A bulk donor with Rashba coupling

In effective atomic units, H = ½p² + 0.6(σ_xp_y − σ_yp_x) − 1/r, with Pauli matrices σ. Enclose E, the lowest level with J_z = L_z + σ_z/2 = 3/2 and even parity in z, in the 3D continuum.

Bounds are rounded outwards (lower ones down, upper ones up). Gaps and percentages come from the printed numbers.

Without the attraction, H₀ has the lowest band ½p² − √((0.6p_y)² + (0.6p_x)²). Its minimum is at |p| = 0.6, where the energy is E₀ = −0.6²/2 = −0.18.

Absorbing the coupling into a matrix gauge field costs at most (0.36 + 0.36)/2, so the diamagnetic inequality gives E ≥ −0.5 − 0.36 = −0.86. Giving 0.225p² to the attraction puts its lowest level in this sector, n = 2, at −0.125/0.45. Then the band of H₀ − 0.225p² starts at −0.6²/1.1 = −18/55. Together, E ≥ −0.6051. From above, the trial function r e^(−λr) with nℓ, m, spin = 2p, 1, ↑ has ⟨H⟩ = 0.5λ² − 0.5λ, and λ = 0.5 gives E ≤ −0.125.

To prove E ≥ ε, show that H − ε has no negative eigenvalue. For a share t of the kinetic energy, write H − ε = [t(p² + λ²)/2 − 1/r] + W. The bracket is diagonal in the Sturmians, which are Coulomb functions with the common exponent λ and ⟨1/r⟩ = 1. Its entries are tλn − 1, with n = radial nodes + ℓ + 1, so only the first few are negative. If W ≥ 0, then W ≥ WP(PWP)⁻¹PW for any projector P (Aronszajn), and with P on a few Sturmians that leaves a finite matrix. For one function φ, with w = ⟨s, Wφ⟩ on each Sturmian s, the determinant changes sign, so that one negative eigenvalue is lifted, if ⟨φ, Wφ⟩ + Σw²/(tλn − 1) < 0. Sturmians left out of a table have w = 0.

Take t = 0.41, λ = 1 and ε = −0.511. Then the band of H₀ − 0.205p² starts at −0.6²/1.18 = −18/59. That is at least ε + tλ²/2 = −0.306, so W ≥ 0. For the single Sturmian φ with nℓ, m, spin = 2p, 1, ↑,
  Wφ = [1.18/r + 0.011 + 0.6(σ_xp_y − σ_yp_x)]φ.
The table has each operator's element between s and φ at λ = 1. By scaling, w is their sum with the weights 0.011 and 0.6, plus 1.18 for s = φ.
s (nℓ, m, spin) | overlap | σ_xp_y − σ_yp_x | w | tλn − 1 | w²/(tλn − 1)
2p, 1, ↑ | 2 | 0 | 1.202 | −0.18 | −8.027
3p, 1, ↑ | −1 | 0 | −0.01100 | 0.23 | 5.3e-4
3d, 2, ↓ | 0 | −2 | −1.200 | 0.23 | 6.261
The last column and ⟨φ, Wφ⟩ = 1.202 add up to −0.56 < 0. That lifts the bracket's only negative entry, so E ≥ −0.511.

A mixture φ = Σ c·s does better, at t = 0.36, λ = 1 and ε = −0.469. Then the band of H₀ − 0.18p² starts at −0.6²/1.28 = −9/32. That covers ε + tλ²/2 = −0.289. With ⟨X⟩ for ⟨s, Xφ⟩ at λ = 1,
  w = ⟨s, Wφ⟩ = 0.64·n·c − 0.031⟨1⟩ + 0.6⟨σ_xp_y − σ_yp_x⟩.
s (nℓ, m, spin) | c | ⟨1⟩ | ⟨σ_xp_y − σ_yp_x⟩ | w | tλn − 1 | w²/(tλn − 1)
2p, 1, ↑ | 5 | 10.00 | −6.000 | 2.490 | −0.28 | −22.14
3p, 1, ↑ | 0 | −5.000 | 0 | 0.1550 | 0.08 | 0.3003
3d, 2, ↓ | 3 | 9.000 | −10.00 | −0.5190 | 0.08 | 3.367
4p, 1, ↑ | 0 | 0 | 1.897 | 1.138 | 0.44 | 2.943
4d, 2, ↓ | 0 | −3.674 | 0 | 0.1139 | 0.44 | 0.029
4f, 1, ↑ | 0 | 0 | −2.324 | −1.394 | 0.44 | 4.416
Here Σ cw = 10.89 and the last column sums to −11.08. Their total is negative, so E ≥ −0.469.

Now P takes all Sturmians with n ≤ N. The upper bound is Rayleigh–Ritz's in the same shells, with its own λ, and both are checked in interval arithmetic.
N | functions | λ | t | lower | upper | gap/binding | seconds, given λ
2 | 1 | 1 | 0.41 | −0.511 | −0.12 | 1.5 | 0.008
3 | 3 | 0.95 | 0.38 | −0.467 | −0.417 | 0.19 | 0.007
4 | 6 | 0.95 | 0.366 | −0.4495 | −0.4347 | 0.056 | 0.009
6 | 15 | 0.95 | 0.36 | −0.44449 | −0.44384 | 0.0025 | 0.008
8 | 28 | 0.95 | 0.36 | −0.4442780 | −0.444256 | 8.3e-5 | 0.009
11 | 55 | 0.95 | 0.36 | −0.444271252 | −0.444271160 | 3.5e-7 | 0.01
The binding energy obeys 0.264271160 ≤ E₀ − E ≤ 0.264271252, and relative gaps use its lower end. The earlier lower bounds fall short of the best upper one by 157% (diamagnetic inequality), 61% (shared kinetic energy), 25% (one-function projection) and 9.4% (mixture).

Perturbation theory from −1/8 adds −0.72 (ℓ = 2) at second order. Its total, −0.845, is below the best lower bound by 152% of the binding energy.

Keeping only the lowest angular momenta, at N = 8 and the same λ, with t searched afresh:
max ℓ | its weight in ψ at N = 11 (uncertified) | lower | upper
1 | 0.5273 | −0.510 | −0.12
2 | 0.4197 | −0.462 | −0.427
3 | 0.0377 | −0.4483 | −0.4385
4 | 0.0133 | −0.44499 | −0.44351
5 | 0.0016 | −0.44440 | −0.44406

The best Ritz function's moments (uncertified), with the first trial's in brackets, are ⟨1/r⟩ ≈ 0.385 (0.250), ⟨r⟩ ≈ 3.12 (5.00), ⟨σ_xp_y − σ_yp_x⟩ ≈ −0.840 (0) and ⟨σ_z⟩ ≈ 0.133 (1.00).

Varying a factor on the coupling:
factor | E₀ | binding at least | at most
0.3 | −0.0162 | 0.15664 | 0.15665
0.7 | −0.0882 | 0.21957 | 0.21958
1 | −0.18 | 0.26427 | 0.26428
1.4 | −0.3528 | 0.31918 | 0.31919

The sector's lowest level of H + g(σ_xp_y − σ_yp_x) is concave in g, and its slope is the mean ⟨σ_xp_y − σ_yp_x⟩. So the chords between lower bounds at ±g and E ≤ −0.444271160 enclose that mean.
g | lower at g | lower at −g | mean ≥ | ≤
0.2 | −0.630388110 | −0.294426881 | −0.94 | −0.74
0.02 | −0.461248481 | −0.427656202 | −0.849 | −0.830
0.002 | −0.445952673 | −0.442593453 | −0.8408 | −0.8388